Two unequal rooms joined by one door

The hard box 0 < x < 5, 0 < y < 7 has a thin hard wall at x = 3, open for 1 < y < 5. Bound the lowest levels of the continuum −∇².

Bounds, including those on the lowest level's shift, are rounded outwards (lower ones down, upper ones up). Gaps, percentages and the shift come from the printed numbers.

Without the wall, the first levels are 74π²/1225 = 0.5962 and 149π²/1225 = 1.200. With the door shut, the first is 58π²/441 = 1.29804. At energy E, the mode sin qy with q = mπ/7 has κ = √(q² − E), and with unit value at the wall and zero at both ends, its slope drops there by D = κ(coth 3κ + coth 2κ).

Weinstein's method lowers the levels by relaxing ψ = 0 on the wall to the single condition ∫gψ dy = 0. Take g = 1 on (0, 0.75), 10 on (0.75, 1), 12 on (5, 5.25) and 1 on (5.25, 7), so that G = ∫g sin qy dy = [1 + 9 cos(3q/4) − 10 cos(q) + 12 cos(5q) − 11 cos(21q/4) − cos(7q)]/q. At E = 0.738:

m | κ | D | G | G²/D ≤
1 | 0.73252i | −0.4527 | 3.9696 | −34.80
2 | 0.26016 | 0.9427 | −2.082 | 4.60
3 | 1.03672 | 2.1109 | 5.6421 | 15.09
4 | 1.5763 | 3.159 | 2.460 | 1.92
5 | 2.073 | 4.147 | 0.944 | 0.22
6 | 2.552 | 5.104 | 4.674 | 4.29
7 | 3.022 | 6.044 | 0.450 | 0.04
8 | 3.486 | 6.972 | −0.729 | 0.08
9 | 3.947 | 7.894 | 2.411 | 0.74
10 | 4.405 | 8.810 | −3.868 | 1.70

The later terms add at most 5.84, for a total of at most −0.28. A negative total means that the constraint removes the one level below E, so λ₁ ≥ 0.738. From above, let ψ solve −∇²ψ = Eψ in each room. Across the door it is piecewise linear, with 0 at the ends and 3 at 1.5, 6 at 3 and 4 at 4.5. Its transform is F = [−6 sin(q) + 4 sin(3q/2) + 10/3 sin(3q) + 20/3 sin(9q/2) − 8 sin(5q)]/q². At E = 0.768:

m | κ | D | F | F²D ≤
1 | 0.75271i | −0.5686 | 14.359 | −117.2
2 | 0.1941 | 0.8951 | 4.024 | 14.5
3 | 1.0221 | 2.084 | −5.410 | 61.0
4 | 1.567 | 3.140 | −1.146 | 4.2
5 | 2.066 | 4.133 | −0.098 | 0.1
6 | 2.5462 | 5.093 | −1.6036 | 13.1
7 | 3.017 | 6.034 | 0.270 | 0.5
8 | 3.482 | 6.964 | −0.032 | 0.1
9 | 3.943 | 7.886 | −0.588 | 2.8
10 | 4.4016 | 8.803 | 1.001 | 8.9

The later terms add at most 11.5, for a total of at most −0.5. This has the sign of ∫|∇ψ|² − Eψ², so λ₁ ≤ 0.768. With several functions of each kind the sums become matrices, whose negative eigenvalues count the levels. The first row below starts afresh, with a constant g on each piece of wall and a single hat function in each door, and later rows subdivide these, most finely near the wall's tips.

functions g, ψ | λ₁ | λ₂ | λ₃ | λ₄ | λ₁'s gap/shift | time
2, 1 | 0.703 to 0.817 | 1.53 to 1.76 | 1.81 to 1.99 | 2.45 to 2.90 | 21% | 0.2 s
7, 5 | 0.743 to 0.761 | 1.603 to 1.646 | 1.849 to 1.870 | 2.516 to 2.601 | 3.3% | 0.2 s
13, 11 | 0.7480 to 0.7522 | 1.611 to 1.620 | 1.852 to 1.857 | 2.526 to 2.540 | 0.77% | 0.3 s
27, 21 | 0.74953 to 0.74995 | 1.614 to 1.616 | 1.853 to 1.855 | 2.529 to 2.532 | 0.077% | 0.4 s

The shift of λ₁ from the shut room is 0.5480 to 0.5486, and the table divides by the first. That is 78% of what removing the wall would give, with 57% of it open.